Two qubits with YY coupling, and one mode with bond coupling

With Pauli matrices X, Y, Z and an untruncated oscillator a, in units of a's quantum,
H = 0.5(Z₁ + Z₂) − 0.25Y₁Y₂ + a†a + Y₁Y₂(a + a†).
Bound the ground energy E from below, by sums of squares and by constraints on the ground state's moments.

Bounds are rounded outwards (lower ones down, upper ones up). Gaps and percentages come from the printed numbers, unless stated otherwise.

H is real and commutes with Z₁Z₂ and the relabelling (2 → 1, 1 → 2). A Ritz state with up to 12 quanta gives E ≤ −1.5444951, which is S ≈ 0.514 below the uncoupled level at −1.0308. Dropping the square A†A with A = Y₁Y₂ + a leaves −1 + 0.5(Z₁ + Z₂) − 0.25Y₁Y₂, so E ≥ −2.0308, a gap of 0.95 S.

Any other squares A†A may be dropped too, if what remains acts on the qubits alone. Letting A combine a, a† and qubit operators of the same symmetry gives −1.6122, closing 86% of that gap. Further terms in A, the best pair first, with the runners-up in brackets:
Y₁Y₂a and Y₁Y₂a†: −1.5887, 91% closed (in their place, the pair with X₁X₂a would reach about −1.5906 and that with (Z₁a + Z₂a) −1.6122).

Pruned and rounded, such a certificate is H = R + Σ Qᵢⱼvᵢ†vⱼ, with Q positive semidefinite and given by its lower triangle:
v = (1, Z₁ + Z₂, Y₁Y₂, a, a†, Y₁Y₂a, Y₁Y₂a†),
Q = [0.974; 0.25, 0.072; −0.027, −0.019, 0.103; 0.266, 0.067, 0.142, 0.336; −0.24, −0.067, −0.009, −0.107, 0.071; 0.528, 0.104, 0.006, 0.098, −0.098, 0.432; 0.339, 0.104, −0.032, 0.098, −0.098, 0.107, 0.161].
Expanding reproduces H's terms with oscillators, here up to adjoints and relabelling:
Y₁Y₂a: 0.528 + 0.339 + 0.142 − 0.009 = 1
a†a: 0.336 + 0.071 + 0.432 + 0.161 = 1
a: 0.266 − 0.24 + 0.006 − 0.032 = 0
Z₁a: 0.067 − 0.067 = 0
iX₁Y₂a: −0.104 + 0.104 = 0
a²: −0.107 + 0.107 = 0
Y₁Y₂a²: 0.098 − 0.098 = 0
Y₁Y₂a†a: 2·0.098 − 2·0.098 = 0
What remains is R = −1.453 − 0.144Z₁Z₂, whose lowest eigenvalue gives E ≥ −1.597. This short version closes 89% of the first gap.

Allowing every A that is linear in the oscillator is the same as minimizing ⟨H⟩ over moments of degree 2 with all ⟨A†A⟩ ≥ 0, and gives −1.5521. An eigenstate also has ⟨[H, O]⟩ = 0, which that optimum violates. Of the most violated cases, these four gain most, with shares from unrounded bounds:
[H, Z₁a] = iX₁Y₂ − Z₁a − 0.5iX₁Y₂a + 2i(X₁Y₂a² + X₁Y₂a†a) has the mean −0.072. Imposed alone, it closes 12% of what is left.
[H, X₁X₂a] = Z₁Z₂ − X₁X₂a + i(X₁Y₂a + Y₁X₂a) has the mean −0.033. Imposed alone, it closes 9.2% of what is left.
[H, Y₁Y₂a] = −1 − i(X₁Y₂a + Y₁X₂a) − Y₁Y₂a has the mean 0.033. Imposed alone, it closes 9.2% of what is left.
[H, Y₁Y₂a²] = −2a − i(X₁Y₂a² + Y₁X₂a²) − 2Y₁Y₂a² has the mean 0.080. Imposed alone, it closes 7.4% of what is left.
A ground state has ⟨O†[H, O]⟩ ≥ 0 as well, since O cannot lower its energy. One case limits the fourth moment:
O = a²: ⟨2Y₁Y₂a†²a + 2a†²a²⟩ ≤ 0.

In the table O runs over the products whose commutator fits the degree, and ⟨Oᵢ†[H, Oⱼ]⟩ is a positive matrix.
constraints | moments | lower bound | gap/S | time
degree 2: squares | 21 | −1.5521 | 0.015 | 10 ms
and [H, O] | 21 | −1.5465 | 0.0039 | 20 ms
and O†[H, O] | 21 | −1.5465 | 0.0039 | 50 ms
degree 4: squares alone | 50 | −1.5521 | 0.015 | 40 ms
and O†[H, O] for O = a² | 50 | −1.54524 | 0.0014 | 20 ms
and [H, O] | 50 | −1.54484 | 6.7e-4 | 20 ms
and O†[H, O] | 50 | −1.5444982* | 6.0e-6 | 80 ms
*Proved, but the solver was too inaccurate to tell whether these constraints give more.
Squares of degree 4 alone gain nothing, as their quartic terms cannot cancel. The solver's residuals are bounded with the ground state's ‖aᵏψ‖ ≤ 1, which follows from taking those powers for O. Maximizing ⟨H⟩ under the last row's constraints gives E ≤ −1.5444924 with no trial state.

With ⟨H⟩ held below the Ritz bound, the sixth row encloses these moments of the equal mixture of ground states:
moment | first row's optimum (uncertified) | proved
⟨Z₁⟩ | −0.570 | [−0.570, −0.567]
⟨Y₁Y₂⟩ | 0.647 | [0.696, 0.702]
⟨Y₁Y₂a⟩ | −0.715 | [−0.704, −0.700]
⟨a²⟩ | 0.715 | [0.700, 0.704]
⟨a†a⟩ | 0.609 | [0.600, 0.605]